Density-matrix bounds for aminoketene (H₂NCHCO) as the C1–C2 bond stretches, (8e, 7o)

The model geometry is C1, with these bond lengths in Å: C1–O 1.17; C1–C2 1.30; C2–N 1.42; C2–H1 1.08; N–H2 1.01; N–H3 1.01. Angles: O–C1–C2 180°, C1–C2–N 127°, H1–C2–N 115°, H2–N–C2 111°, H3–N–C2 111°. Dihedrals: C1–C2–N–H2 −131°, H3–N–C2–C1 −9°, H1–C2–N–H2 55°. From there C1–C2 is set to r = 1.1, 1.3, 1.6, 1.9, 2.2, 2.6 and 3.2 Å, the pieces moving rigidly. At each point H is the Coulomb Hamiltonian of 8 electrons in the 7 natural orbitals of a singlet CASSCF/def2-SVP solution, with 11 inner orbitals kept full. This finite model is defined by its integrals in double precision, and its lower bounds say nothing about the continuum.

Orbitals at 1.3 Å (main atomic weights):
1: σ(C1–C2); C2 2p 36%, C1 2s 27%, C1 2p 25%
2: π(C1–O); O 2p 69%, C1 2p 29%
3: mixed; C2 2p 56%, C1 2p 23%
4: π(C1–O); O 2p 67%, C1 2p 31%
5: π*(C1–O, C1–C2); C1 2p 48%, C2 2p 37%
6: π*(C1–O); C1 2p 62%, O 2p 31%
7: σ*(C1–C2); C1 2s 41%, C2 2p 24%, C2 2s 24%

E(r) is H's lowest singlet eigenvalue, in millihartree (mEh) from −206.572 hartree. The correlation energy will mean its depth below the restricted Hartree–Fock solution of H that is reached from Φ, the closed-shell determinant of these orbitals with most weight in that state. How do the lower bounds hold up along this path, and do MP2 or coupled cluster fall below them?

Energy bounds are rounded outwards (lower ones down, upper ones up), and MP2, CCSD and CCSD(T) energies towards E. The bounds' gaps, and the percentages that follow, come from the printed numbers.

⟨H⟩ is linear in the one- and two-electron density matrices (the moments), so its minimum under conditions that every state obeys is a lower bound, here certified in interval arithmetic. The minimizing moments are called the optimum. With annihilators a, occupations n = a†a and their total N, ⟨B†B⟩ ≥ 0 for any linear combination B of monomials aa (D), a†a† (Q) or a†a (G). For aaa (T1) or a†aa (T2), the three-electron terms cancel in ⟨B†B + BB†⟩ ≥ 0. The moments are spin-invariant, and obey the sum rules ⟨X(N − 8)⟩ = ⟨XS_z⟩ = 0 for X = 1 or a†a.

Full CI gives the trial state Ψ, which is numerically exact, so the gaps below are the lower bounds' own slack.
r | natural occupations | weight of Φ | correlation energy | E ≤
1.1 Å | 1.99 1.99 1.97 1.94 0.06 0.04 0.01 | 0.95 | 82.4 | −1.052
1.3 Å | 1.98 1.98 1.95 1.94 0.06 0.06 0.02 | 0.93 | 98.5 | −99.016
1.6 Å | 1.98 1.96 1.94 1.90 0.11 0.07 0.04 | 0.89 | 124 | −55.898
1.9 Å | 1.97 1.93 1.93 1.84 0.17 0.09 0.07 | 0.84 | 141 | 27.353
2.2 Å | 1.98 1.95 1.95 1.79 0.20 0.07 0.06 | 0.84 | 115 | 43.707
2.6 Å | 1.98 1.95 1.95 1.92 0.07 0.06 0.06 | 0.91 | 108 | −10.086
3.2 Å | 1.99 1.95 1.95 1.94 0.06 0.06 0.06 | 0.91 | 105 | −34.979

Lower bounds, with each gap as a share of the correlation energy:
r | DQ | DQG | DQG+T1 | DQG+T1+T2
1.1 Å | −193.3 (233%) | −8.48 (9.0%) | −3.96 (3.5%) | −1.276 (0.27%)
1.3 Å | −332 (237%) | −108.25 (9.4%) | −102.55 (3.6%) | −99.416 (0.41%)
1.6 Å | −373 (256%) | −69.75 (11%) | −61.53 (4.5%) | −56.832 (0.75%)
1.9 Å | −413 (312%) | 6.2 (15%) | 18.44 (6.3%) | 25.642 (1.2%)
2.2 Å | −516 (487%) | 32.33 (9.9%) | 38.54 (4.5%) | 42.846 (0.75%)
2.6 Å | −538 (489%) | −16.58 (6.0%) | −13.64 (3.3%) | −10.803 (0.66%)
3.2 Å | −577 (516%) | −40.23 (5.0%) | −37.95 (2.8%) | −35.686 (0.67%)
mean seconds | 0.2 | 0.4 | 0.7 | 6.4

Next is the DQG optimum, uncertified. An eigenvalue is the least value of a condition's mean square over B with coefficients of norm 1 (– if above −10⁻⁵).
r | DQG gap | largest difference from Ψ's occupations | T1 eigenvalue | T2 eigenvalue | gap closed by T1
1.1 Å | 7.428 | 0.0098 | −0.0051 | −0.0071 | 61%
1.3 Å | 9.234 | 0.011 | −0.0067 | −0.0097 | 62%
1.6 Å | 13.852 | 0.016 | −0.012 | −0.018 | 59%
1.9 Å | 21.153 | 0.038 | −0.020 | −0.027 | 58%
2.2 Å | 11.377 | 0.069 | −0.018 | −0.045 | 55%
2.6 Å | 6.494 | 0.010 | −0.021 | −0.059 | 45%
3.2 Å | 5.251 | 0.0085 | −0.014 | −0.050 | 43%

At 1.3 Å, Ψ has the leading weights |2222000⟩ 0.931, |2220020⟩ 0.021, |2202200⟩ 0.017 (digits are occupations of that point's natural orbitals, in order). The DQG optimum violates T2, for example on orbitals 1 [σ(C1–C2)], 3 [mixed], 5 [π*(C1–O, C1–C2)], 6 [π*(C1–O)] and 7 [σ*(C1–C2)]. Take B₁ = a†₅↓a₇↓a₆↑ and B₂ = a†₃↓a₆↑a₁↓ (braces are anticommutators).
rounded mean of | Ψ | DQG
{B₁†, B₁} = (1−n₅↓)n₆↑n₇↓ + n₅↓(1−n₆↑)(1−n₇↓) = n₅↓ − n₅↓n₆↑ − n₅↓n₇↓ + n₆↑n₇↓ | 0.0260 | 0.0300
{B₂†, B₂} = n₁↓(1−n₃↓)n₆↑ + (1−n₁↓)n₃↓(1−n₆↑) | 0.0076 | −0.0001
{B₁†, B₂} = −[n₆↑ + (1−n₆↑)]a†₃↓a†₇↓a₅↓a₁↓ = −a†₃↓a†₇↓a₅↓a₁↓ | −0.0092 | −0.0109
The last column's −0.0001 for B₂ is already impossible, and the cross term makes it worse. For B = B₁ + 2B₂, ⟨B†B + BB†⟩ = 0.0300 − 4×0.0001 − 4×0.0109 = −0.0140, against 0.0196 in Ψ. Alone, this 2×2 block gives E ≥ −108.13, closing 1.3% of the gap.

That optimum also violates T1, for example on orbitals 1 [σ(C1–C2)], 6 [π*(C1–O)] and 7 [σ*(C1–C2)]. For B = a₇↑a₆↓a₁↑, {B†, B} = n₁↑n₆↓n₇↑ + (1−n₁↑)(1−n₆↓)(1−n₇↑) = 1 − n₁↑ − n₆↓ − n₇↑ + n₁↑n₆↓ + n₁↑n₇↑ + n₆↓n₇↑ has the mean 0.001 in Ψ, but −0.002 in that optimum. Alone, this inequality gives E ≥ −108.14, closing 1.2% of the gap.

At 1.9 Å, where the DQG gap is largest in mEh, Ψ has the leading weights |2222000⟩ 0.844, |2220200⟩ 0.045, |2211110⟩ 0.033. The DQG optimum violates T1, for example on orbitals 1 [π(C1–O)], 4 [mixed] and 5 [π*(C1–O, C1–C2)]. For B = a₅↑a₄↑a₁↑, {B†, B} = n₁↑n₄↑n₅↑ + (1−n₁↑)(1−n₄↑)(1−n₅↑) = 1 − n₁↑ − n₄↑ − n₅↑ + n₁↑n₄↑ + n₁↑n₅↑ + n₄↑n₅↑ has the mean 0.005 in Ψ, but −0.011 in that optimum. Alone, this inequality gives E ≥ 6.7, closing 2.4% of the gap.

That optimum also violates T2, for example on orbitals 3 [σ(C1–C2)], 4 [mixed], 5 [π*(C1–O, C1–C2)], 6 [σ*(C1–C2)] and 7 [π*(C1–O)]. Take B₁ = a†₅↓a₇↑a₆↓ and B₂ = a†₄↓a₇↑a₃↓.
rounded mean of | Ψ | DQG
{B₁†, B₁} = (1−n₅↓)n₆↓n₇↑ + n₅↓(1−n₆↓)(1−n₇↑) = n₅↓ − n₅↓n₆↓ − n₅↓n₇↑ + n₆↓n₇↑ | 0.071 | 0.071
{B₂†, B₂} = n₃↓(1−n₄↓)n₇↑ + (1−n₃↓)n₄↓(1−n₇↑) | 0.030 | 0.010
{B₁†, B₂} = [n₇↑ + (1−n₇↑)]a†₄↓a†₆↓a₅↓a₃↓ = a†₄↓a†₆↓a₅↓a₃↓ | 0.033 | 0.041
In the last column the cross term's size exceeds the Cauchy–Schwarz limit √(0.071×0.010) = 0.027. For B = B₁ − 2B₂, ⟨B†B + BB†⟩ = 0.071 + 4×0.010 − 4×0.041 = −0.053, against 0.059 in Ψ. Alone, this 2×2 block gives E ≥ 6.7, closing 2.4% of the gap.

At 3.2 Å, Ψ has the leading weights |2222000⟩ 0.915, |2220002⟩ 0.017, |2112110⟩ 0.017. The DQG optimum violates T1, for example on orbitals 2, 3 [π(C1–O)] and 7 [π*(C1–C2, C2–N)]. For B = a₇↑a₃↑a₂↑, {B†, B} = n₂↑n₃↑n₇↑ + (1−n₂↑)(1−n₃↑)(1−n₇↑) = 1 − n₂↑ − n₃↑ − n₇↑ + n₂↑n₃↑ + n₂↑n₇↑ + n₃↑n₇↑ has the mean 0.026 in Ψ, but −0.005 in that optimum. Alone, this inequality, the better of two tried, gives E ≥ −40.20, closing 0.6% of the gap.

MP2, CCSD (iterated from the CISD amplitudes) and CCSD(T) are floating-point values for the same H, on the restricted Hartree–Fock solution that Φ relaxes to.
r | HOMO–LUMO gap (hartree) | MP2 | CCSD | CCSD(T)
1.1 Å | 0.70 | 16.3 | 1.1 | −0.69
1.3 Å | 0.63 | −76.6 | −96.1 | −98.43
1.6 Å | 0.52 | −26.5 | −50.9 | −54.64
1.9 Å | 0.42 | 69.5 | 36.7 | 30.1
2.2 Å | 0.46 | 78.2 | 48.1 | 44.73
2.6 Å | 0.63 | 15.9 | −6.7 | −9.35
3.2 Å | 0.69 | −11.3 | −31.9 | −34.31
All the values shown lie above the upper bounds, and so above E.

One point's lower bound and another's upper bound enclose E(3.2 Å) − E(1.3 Å), which the trial energies put at 64.037.
conditions | at least | at most | width over that
DQG | −40.23 − (−99.016) = 58.786 | −34.979 − (−108.25) = 73.271 | 23%
DQG+T1 | −37.95 − (−99.016) = 61.066 | −34.979 − (−102.55) = 67.571 | 10%
DQG+T1+T2 | −35.686 − (−99.016) = 63.33 | −34.979 − (−99.416) = 64.437 | 1.7%
DQG proves that 1.3 Å is the lowest of these points in this orbital space, whereas DQ cannot rule out 1.1 Å, 1.6 Å, 1.9 Å, 2.2 Å, 2.6 Å or 3.2 Å.